The best order of 4 unequal parallel dipoles in a linear harmonic trap

4 classical particles move on the x axis: 2 of kind A (moment q = 1, trap energy 0.5x²), 1 of kind B (moment q = 2, trap energy x² + 0.2x) and 1 of kind C (moment q = 3, trap energy 1.5x² − 0.6x). A pair at distance r adds qq′/r³. Find the order in the ground state, and enclose its energy E₀.

Bounds, including the cost of other orders, are rounded outwards (lower ones down, upper ones up), and the closest rival's energy down and its slack up. Percentages come from the printed bounds.

In a fixed order each pair energy is convex in x′ − x, so it lies above its tangent at trial positions, a constant force 3qq′/r⁴. The particles then decouple. With G the net force on one from the others and the linear term, minimizing kx²/2 − Gx, where k = q, gives E ≥ E_trial − Σ (kx − G)²/(2k) for that whole order. Take ABCA at −2.1, −0.8, 0.7, 2.1. For each later particle, a row gives the distance, the pair energy and the force on that particle.
A₁ | 1.3, 0.9103, 2.101 | 2.8, 0.1367, 0.146 | 4.2, 0.0135, 0.01
B₂ | 1.5, 1.7778, 3.556 | 2.9, 0.082, 0.085
C₃ | 1.4, 1.0933, 2.343
particle | G | kx | slack
A₁ | −2.257 | −2.1 | 0.012
B₂ | −1.74 | −1.6 | 0.0049
C₃ | 1.959 | 2.1 | 0.0033
A₄ | 2.438 | 2.1 | 0.057
The rows' pair energies sum to 1.0605 + 1.8598 + 1.0933, and the trap adds 5.2050. The minimum for ABCA is therefore in [9.141, 9.219].

trial for ABCA | lower | upper | gap/E₀
equal spacing 1.4 from −2.1, matched to the equilibrium | 8.0 | 9.4 | 15%
equilibrium rounded to 0.1 | 9.141 | 9.219 | 0.85%
equilibrium rounded to 0.01 | 9.20566 | 9.20623 | 0.0062%
equilibrium rounded to 0.001 | 9.206133 | 9.206150 | 0.00018%

The closest rival, BACA, taken at −1.75, −0.54, 0.75, 2.19, has the unbalanced forces 0.015, 0.035, −0.032, −0.018, so it can't go below its energy less its slack, 9.647 − 0.002 = 9.645. Certifying all 12 orders at their equilibria, in interval arithmetic, took 0.02 s.
rank | order | spacings | E, at least
1 | ABCA | 1.32, 1.52, 1.45 | 9.206147
2 | BACA | 1.21, 1.29, 1.44 | 9.646
3 | ABAC | 1.29, 1.16, 1.29 | 9.859
4 | AABC | 1.09, 1.17, 1.51 | 9.865
5 | BCAA | 1.58, 1.29, 1.10 | 9.873
6 | ACBA | 1.47, 1.46, 1.31 | 10.29
7 | AACB | 1.11, 1.31, 1.51 | 10.42
8 | BAAC | 1.18, 0.96, 1.27 | 10.46
9 | ACAB | 1.46, 1.24, 1.17 | 11.16
10 | CBAA | 1.45, 1.16, 1.09 | 11.52
11 | CABA | 1.23, 1.12, 1.29 | 11.93
12 | CAAB | 1.22, 0.93, 1.14 | 12.96
The first equilibrium's energy is at most 9.206148. So 9.206147 ≤ E₀ ≤ 9.206148, and the ground state is ABCA. Any other order costs at least 0.43 more, about 4.7% of E₀.